An organic radical with 12 nuclei, in a field

An electron spin 1/2 has H = 600 Sᶻ + Σ A S·I (model values, MHz) with 1 × ¹³C (I = 1/2, A = 60), 2 × ¹⁹F (I = 1/2, A = −6) and 9 × ¹H (I = 1/2, A = −24). Bound the lowest energy E at M = Sᶻ + Σ Iᶻ = −7/2, −1/2 and 3/2.

Bounds are rounded outwards (lower ones down, upper ones up), and the pieces' minima and the coefficients in Hψ/ψ are rounded down. Gains and percentages come from the printed bounds.

A star of bonds has no sign problem, so by Perron–Frobenius each group's total spin K is maximal in the lowest state, K = (1/2, 1, 9/2). Give each a piece A S·K + βSᶻ − μm, with m = Sᶻ + Kᶻ. These sum to H − μM if Σβ = 600 + 2μ, and then E ≥ μM + the sum of their minima. Their lower Breit–Rabi levels are −A/4 − μm − ½√(A²(K+½)² + 2Aβm + β²), or AK/2 ± β/2 − μm in the stretched states m = ±(K+½). With μ = 0, β = (600, 0, 0) gives E ≥ −316.497 − 3.000 − 54.000 = −373.497 at every M.

Barta's bound is E ≥ min Hψ/ψ for any ψ > 0, with the off-diagonal elements made negative. View a group as 2K qubits with n up, and take ψ = Π zⁿ. To the diagonal energy, flip-flops add −Σ|A|z(2K − n)/2 with the electron up, and −Σ|A|n/(2z) with it down.

M = −7/2. The basis state Sᶻ = −1/2, Kᶻ = (1/2, 1, −9/2) gives E ≤ −(600 + 60×1/2 − 6×1 + 24×9/2)/2 = −366. With μ = 3 the minima are:
  A = 60, β = 494, at m = 0: −15 − ½√(60² + 494²) ≥ −263.816
  A = −6, β = 73, at m = 1/2: 1.5 − 1.5 − ½√(9² − 438 + 73²) ≥ −35.257
  A = −24, β = 39, at m = −5 (stretched): −54 − 19.5 + 15 ≥ −58.500
So E ≥ −263.816 − 35.257 − 58.500 − 10.5 = −368.073. With z = (16, 15.9, 1.31), Hψ/ψ is at least:
  electron up, Σn = 2: −374.88 + 510n₁ + 44.7n₂ + 3.72n₃, least at (0, 0, 2): −367.44
  electron down, Σn = 3: −342 − 31.875n₁ + 2.811n₂ + 2.839n₃, least at (1, 2, 0): −368.253
So E ≥ −368.253 by Barta. Diagonalizing 11 states certifies [−367.36723, −367.36722], with ⟨Kᶻ⟩ ≈ (0.50, 1.00, −4.50).

M = −1/2. The basis state Sᶻ = −1/2, Kᶻ = (1/2, 1, −3/2) gives E ≤ −(600 + 60×1/2 − 6×1 + 24×3/2)/2 = −330. With μ = 10 the minima are:
  A = 60, β = 224, at m = 0: −15 − ½√(60² + 224²) ≥ −130.949
  A = −6, β = 35, at m = 1/2: 1.5 − 5 − ½√(9² − 210 + 35²) ≥ −20.053
  A = −24, β = 361, at m = −2: 6 + 20 − ½√(120² + 34656 + 361²) ≥ −185.765
So E ≥ −130.949 − 20.053 − 185.765 − 5 = −341.767. With z = (7.78, 19.6, 5.65), Hψ/ψ is at least:
  electron up, Σn = 5: −619.2 + 263.4n₁ + 55.8n₂ + 55.8n₃, least at (0, 2, 3): −340.2
  electron down, Σn = 6: −342 − 33.857n₁ + 2.846n₂ + 9.876n₃, least at (1, 2, 3): −340.537
So E ≥ −340.537 by Barta. Diagonalizing 12 states certifies [−336.0997, −336.0996], with ⟨Kᶻ⟩ ≈ (0.49, 1.00, −1.50).

M = 3/2. The basis state Sᶻ = −1/2, Kᶻ = (1/2, 1, 1/2) gives E ≤ −(600 + 60×1/2 − 6×1 − 24×1/2)/2 = −306. With μ = 11.8 the minima are:
  A = 60, β = 197, at m = 0: −15 − ½√(60² + 197²) ≥ −117.968
  A = −6, β = 31, at m = 1/2: 1.5 − 5.9 − ½√(9² − 186 + 31²) ≥ −19.029
  A = −24, β = 395.6, at m = 0: 6 − ½√(120² + 395.6²) ≥ −200.700
So E ≥ −117.968 − 19.029 − 200.700 + 17.7 = −319.997. With z = (7, 29, 8), Hψ/ψ is at least:
  electron up, Σn = 7: −906 + 240n₁ + 84n₂ + 84n₃, least at (0, 2, 5): −318
  electron down, Σn = 8: −342 − 34.286n₁ + 2.896n₂ + 10.5n₃, least at (1, 2, 5): −317.994
So E ≥ −318 by Barta. Diagonalizing 12 states certifies [−313.4809, −313.4808], with ⟨Kᶻ⟩ ≈ (0.49, 1.00, 0.50).

Each bound's distance from the upper end of E's enclosure, relative to that end's gain below the basis state. The last two bounds optimize a log ψ that is quadratic in the n's:
M | gain | pieces | Barta | quadratic, lower | quadratic, upper
−7/2 | 1.36722 | 52% | 65% | −367.36730 (<0.01%) | −367.36722 (<0.01%)
−1/2 | 6.0996 | 93% | 73% | −336.25 (2.5%) | −336.0995 (<0.01%)
3/2 | 7.4808 | 87% | 60% | −313.577 (1.3%) | −313.4807 (<0.01%)